Spin conditions in density-matrix bounds: nitryl chloride (NO₂Cl) with N–O at 1.4 Å, (8e, 8o)

The model geometry is planar C2v, with these bond lengths in Å: N–Cl 1.88; each N–O 1.18. Angle: O1–N–O2 133°. From there N–O1 and N–O2 are set to 1.4 Å, the pieces moving rigidly. H is the Coulomb Hamiltonian of 8 electrons in the 8 natural orbitals of a CASSCF/cc-pVDZ solution, averaged equally over ³B₂ and ¹A₁, with 16 inner orbitals (8 a₁, 3 b₁, 5 b₂) kept full. This finite model is defined by its integrals in double precision, and its lower bounds say nothing about the continuum.

Orbitals (C2v labels; main atomic weights):
1 (a₁): σ(N–O); N 2s 57%, O 2p 36%
2 (b₂): σ(N–O); O 2p 61%, N 2p 38%
3 (a₁): σ(N–Cl); Cl 3p 46%, N 2p 40%
4 (a₂): nonbonding π; O 2p 100%
5 (b₁): π*(N–O); O 2p 71%, N 2p 28%
6 (a₁): σ*(N–Cl, N–O); Cl 3p 37%, N 2s 28%, O 2p 24%
7 (a₁): σ*(N–Cl, N–O); N 2p 44%, O 2p 31%
8 (b₂): σ*(N–O); N 2p 50%, O 2p 37%

The determinant Φ with occupations |22211000⟩ and unpaired spins up lies at −663.3992 hartree. E is H's lowest triplet eigenvalue, in millihartree (mEh) from there, and −E will be called the correlation energy. How much does each way of imposing the spin tighten the lower bound, and can the bounds order the triplet and the singlet of this H?

Energy bounds are rounded outwards (lower ones down, upper ones up). The gaps and percentages that follow come from the printed numbers.

⟨H⟩ is linear in the one- and two-electron density matrices (the moments), so its minimum under conditions that every state obeys is a lower bound, here certified in interval arithmetic. The minimizing moments are called the optimum. With annihilators a, occupations n = a†a and their total N, ⟨B†B⟩ ≥ 0 for any linear combination B of monomials aa (D), a†a† (Q) or a†a (G). For aaa (T1) or a†aa (T2), the three-electron terms cancel in ⟨B†B + BB†⟩ ≥ 0. T2′ is ⟨B†B + CC†⟩ ≥ 0, where C is of type a†aa and B adds single annihilators to it.

Full CI (604 ³B₂ functions) gives a state Ψ with the leading weights |22211000⟩ 0.928, |22011200⟩ 0.015, |11211101⟩ 0.0070, |21111011⟩ 0.0056, |22011110⟩ 0.0053, |20211002⟩ 0.0051 and occupations 1.972, 1.951, 1.935, 1.001, 0.999, 0.066, 0.043, 0.033. Ψ proves E ≤ −107.412 and is numerically exact, so a lower bound's gap to that is its own slack. The lowest singlet (¹A₁, led by |22220000⟩ 0.784, |22202000⟩ 0.134) is at most −165.756, the lowest quintet (⁵B₂, led by |22111100⟩ 0.874, |22111010⟩ 0.074) is at most 188.8 and the lowest septet (⁷A₁, led by |21111110⟩ 0.921, |12111101⟩ 0.029) is at most 660.7.

With only ⟨X(N − 8)⟩ = 0, for X = 1 or a†a, every spin is admitted, so the singlet caps the bound at −165.756. ⟨X(S_z − 1)⟩ = 0 admits every S ≥ 1. ⟨S²⟩ = 2 on spin-averaged moments admits mixtures, such as 2/3 singlet and 1/3 quintet (2/3×0 + 1/3×6 = 2). Those trial states give 2/3×(−165.756) + 1/3×188.8 ≈ −47.6, which is above E, so this mixture does no harm. One can also fix ⟨S²⟩ together with any S_z of the triplet. In the top component, S_z = 1, which is Ψ's and has 5 ↑ and 3 ↓ electrons, ⟨S₋S₊⟩ = 2 − 1×2 = 0, so ⟨XS₊⟩ = 0 as well.

Lower bounds on E, with gaps over the correlation energy (– was not run):
imposed | moments | DQG | DQG+T1 | DQG+T1+T2′ | seconds | ⟨S²⟩ at DQG
no spin | 337 | −195.6 (82%) | −178.6 (66%) | −167.8 (56%) | 0.3/0.7/3.7 | 0.01
S², averaged | 337 | −142.2 (32%) | −115.40 (7.4%) | −109.62 (2.1%) | 0.3/0.7/3.7 | 2.00
S_z = 1 alone | 840 | −122.61 (14%) | −111.50 (3.8%) | – | 1.3/2.6 | 2.00
S², S_z = 0 | 840 | −142.0 (32%) | −114.69 (6.8%) | – | 1.3/2.6 | 2.00
S², S_z = 1, S₊ | 840 | −122.42 (14%) | −111.39 (3.7%) | −107.836 (0.39%) | 1.3/2.7/18 | 2.00

The top component closes 57% of the averaged DQG gap. In a true triplet, the projection theorem gives that component's n↑, n↓ = n/2 ± 1/2 ⟨s·S⟩ for an orbital with occupation n and spin s. At the DQG optima (uncertified):
orbital | n↑, n↓ in Ψ | top component | averaged n | averaged ⟨s·S⟩ | implied n↑, n↓
1 | 0.986, 0.985 | 0.981, 0.980 | 1.950 | 0.019 | 0.985, 0.966
2 | 0.977, 0.974 | 0.975, 0.971 | 1.928 | 0.032 | 0.980, 0.948
3 | 0.968, 0.967 | 0.966, 0.962 | 1.905 | 0.051 | 0.978, 0.927
4 | 0.999, 0.002 | 0.998, 0.006 | 1.152 | 0.898 | 1.025, 0.127
5 | 0.997, 0.002 | 0.994, 0.003 | 0.843 | 0.887 | 0.865, −0.022
6 | 0.034, 0.032 | 0.040, 0.034 | 0.106 | 0.060 | 0.083, 0.023
7 | 0.022, 0.021 | 0.026, 0.024 | 0.067 | 0.032 | 0.050, 0.018
8 | 0.017, 0.016 | 0.021, 0.019 | 0.051 | 0.022 | 0.037, 0.015
No triplet has n₄↑ = 1.025 or n₅↓ = −0.022.

Even in the top component, the DQG optimum violates T1, for example on orbitals 1 [σ(N–O)], 7 [σ*(N–Cl, N–O)] and 8 [σ*(N–O)]. For B = a₈↓a₇↓a₁↑ (braces are anticommutators), {B†, B} = n₁↑n₇↓n₈↓ + (1−n₁↑)(1−n₇↓)(1−n₈↓) = 1 − n₁↑ − n₇↓ − n₈↓ + n₁↑n₇↓ + n₁↑n₈↓ + n₇↓n₈↓ has the mean 0.004 in Ψ, but −0.005 in that optimum. Alone, this inequality gives E ≥ −122.30, closing 0.8% of the gap.

There too, the DQG optimum violates T2, for example on orbitals 1 [σ(N–O)], 6 [σ*(N–Cl, N–O)] and 8 [σ*(N–O)]. Take B₁ = a†₈↑a₈↓a₆↓ and B₂ = a†₁↑a₆↓a₁↓.
rounded mean of | Ψ | DQG
{B₁†, B₁} = n₆↓(1−n₈↑)n₈↓ + (1−n₆↓)n₈↑(1−n₈↓) = n₈↑ − n₆↓n₈↑ + n₆↓n₈↓ − n₈↑n₈↓ | 0.0070 | 0.0020
{B₂†, B₂} = (1−n₁↑)n₁↓n₆↓ + n₁↑(1−n₁↓)(1−n₆↓) | 0.0065 | −0.0009
{B₁†, B₂} = −[n₆↓ + (1−n₆↓)]a†₁↑a†₈↓a₈↑a₁↓ = −a†₁↑a†₈↓a₈↑a₁↓ | −0.0016 | −0.0036
The last column's −0.0009 for B₂ is already impossible, and the cross term makes it worse. For B = B₁ + B₂, ⟨B†B + BB†⟩ = 0.0020 − 0.0009 − 2×0.0036 = −0.0061, against 0.0103 in Ψ. Alone, this 2×2 block gives E ≥ −122.34, closing 0.5% of the gap.

With averaged moments, the DQG optimum violates T1, for example on orbitals 3 [σ(N–Cl)], 4 [nonbonding π] and 6 [σ*(N–Cl, N–O)]. Take B₁ = a₆↓a₄↑a₃↑ and B₂ = a₆↑a₄↓a₃↑.
rounded mean of | averaged Ψ | DQG
{B₁†, B₁} = n₃↑n₄↑n₆↓ + (1−n₃↑)(1−n₄↑)(1−n₆↓) = 1 − n₃↑ − n₄↑ − n₆↓ + n₃↑n₄↑ + n₃↑n₆↓ + n₄↑n₆↓ | 0.012 | 0.010
{B₂†, B₂} = n₃↑n₄↓n₆↑ + (1−n₃↑)(1−n₄↓)(1−n₆↑) | 0.013 | 0.000
{B₁†, B₂} = [n₃↑ + (1−n₃↑)]a†₄↑a†₆↓a₆↑a₄↓ = a†₄↑a†₆↓a₆↑a₄↓ | 0.000 | 0.017
In the last column B₂ has a mean square of about zero, which by Cauchy–Schwarz leaves no room for such a cross term. For B = B₁ − B₂, ⟨B†B + BB†⟩ = 0.010 + 0.000 − 2×0.017 = −0.024, against 0.025 in the averaged Ψ.

The singlet is bounded with averaged moments and ⟨S²⟩ = 0. With the top component's bounds and the two trial energies, that encloses its height above the triplet.
conditions | singlet ≥ | at least | at most
DQG | −195.4 | −195.4 − (−107.412) = −87.988 | −165.756 − (−122.42) = −43.336
DQG+T1 | −178.10 | −178.10 − (−107.412) = −70.688 | −165.756 − (−111.39) = −54.366
DQG+T1+T2′ | −167.718 | −167.718 − (−107.412) = −60.306 | −165.756 − (−107.836) = −57.920
DQG proves that the singlet is the lower of the two in these orbitals, and the last rung pins the splitting to a width of 2.386, or 4.1% of the trial energies' difference.